Driven two-mode Jaynes–Cummings model with a cross-Kerr term: bounds on ⟨a†a⟩

A doublet (σz = ±1, σ₊ = σ₋† = |↑⟩⟨↓|) couples to untruncated oscillators a and b. In units of a's quantum,
H = a†a + b†b + 1.5σz + 0.05a†a b†b + 0.25(abσ₊ + a†b†σ₋) + (σ₊ + σ₋).
Enclose ⟨a†a⟩ in the lowest of the states that H connects to |0,0,↓⟩ (no quanta in a, none in b).

Bounds are rounded outwards (lower ones down, upper ones up), and pivots are rounded down. Widths come from the printed numbers.

abσ₊ annihilates |0,0,↓⟩, and σ₊ and a†b†σ₋ alternately generate |0,0,↓⟩, |0,0,↑⟩, |1,1,↓⟩, |1,1,↑⟩, |2,2,↓⟩, …. In this chain d(n) = ⟨n|H|n⟩ and β(n) = ⟨n−1|H|n⟩², counting sites from 0.
|j,j,↓⟩: d(2j) = j + j − 1.5 + 0.05j² = 0.05j² + 2j − 1.5, β(2j) = 0.0625j².
|j,j,↑⟩: d(2j+1) = j + j + 1.5 + 0.05j² = 0.05j² + 2j + 1.5, β(2j+1) = 1.
Thus d = −1.5, 1.5, 0.55, 3.55, 2.7, 5.7, 4.95, 7.95, … and β = 0, 1, 0.0625, 1, 0.25, 1, 0.5625, 1, ….

The lowest state is a trial state for H + εa†a, whose lowest level therefore obeys E(ε) ≤ E(0) + ε⟨a†a⟩. So E(0) is needed from above, and E(±ε) from below. The state ψ = (200, −61, 7, −1) has Σψ² = 43771 and Σdψ² = −60000 + 5581.5 + 26.95 + 3.55 = −54388, and the links subtract 2(12200√1 + 427√0.0625 + 7√1) ≥ 24627.5, so ⟨H⟩ ≤ (−54388 − 24627.5)/43771 ≤ −1.8052. Its own value of a†a, (49 + 1)/43771 ≈ 0.00114, is no bound.

For ε = 0.05, d(2j) = 0.05j² + 2.05j − 1.5 and d(2j+1) = 0.05j² + 2.05j + 1.5. For any weight q > 0, a link can lower the energy by at most qψ(n)² + (β/q)ψ(n−1)², by a completed square. So H ≥ diag R, with R(n) = d(n) − q(n) − β(n+1)/q(n+1) and q(0) = 0. The weights q(2j) = 2j and q(2j+1) = 5 give
R(2j) = 0.05j² + 2.05j − 1.5 − 2j − 0.2 = 0.05j² + 0.05j − 1.7,
R(2j+1) = 0.05j² + 2.05j + 1.5 − 5 − 0.03125(j+1) = 0.05j² + 2.01875j − 3.53125.
Beyond site 3, R(n) ≥ R(4) = −1.4 ≥ x = −1.8053, so there the pivots of H − x, eliminated inwards by p(n) = d(n) − x − β(n+1)/p(n+1), are at least q(n). From q(4) = 4, rounding down:
p(3): 5.4053 − 0.25/4 → 5.3428
p(2): 2.4053 − 1/5.3428 → 2.2181
p(1): 3.3053 − 0.0625/2.2181 → 3.2771
p(0): 0.3053 − 1/3.2771 → 0.0001
All are positive, so E(0.05) ≥ −1.8053.

For ε = −0.05, d(2j) = 0.05j² + 1.95j − 1.5 and d(2j+1) = 0.05j² + 1.95j + 1.5. The same q gives R(2j) = 0.05j² − 0.05j − 1.7 and R(2j+1) = 0.05j² + 1.91875j − 3.53125. Beyond site 3, R(n) ≥ R(4) = −1.6 ≥ x = −1.8054, and from q(4) = 4:
p(3): 5.3054 − 0.25/4 → 5.2429
p(2): 2.3054 − 1/5.2429 → 2.1146
p(1): 3.3054 − 0.0625/2.1146 → 3.2758
p(0): 0.3054 − 1/3.2758 → 0.0001
So E(−0.05) ≥ −1.8054.

Hence ⟨a†a⟩ ≥ (−1.8053 + 1.8052)/0.05 = −0.002 (which is trivial) and ⟨a†a⟩ ≤ (−1.8052 + 1.8054)/0.05 = 0.004. With more digits in the energies, and ⟨a†a⟩ ≈ 0.00117 as the scale:
last site kept | ε | lower | upper | width/⟨a†a⟩
1 | ±0.1 | −0.027 | 0.027 | 46
1 | ±0.01 | −0.27 | 0.27 | 462
1 | ±0.001 | −2.65 | 2.65 | 4530
3 | ±0.1 | 0.00109 | 0.00126 | 0.15
3 | ±0.01 | 0.00091 | 0.00143 | 0.44
3 | ±0.001 | −0.0014 | 0.0037 | 4.4
5 | ±0.1 | 0.00112 | 0.00124 | 0.10
5 | ±0.01 | 0.001169 | 0.001181 | 0.010
5 | ±0.001 | 0.0011733 | 0.0011765 | 0.0027

The curvature −E″(0) ≈ 0.0011 adds about 0.0011|ε| to the width at small ε, while errors in the energies are divided by |ε|. From the row with last site 5 and ε = ±0.001, 0.0011733 ≤ ⟨a†a⟩ ≤ 0.0011765.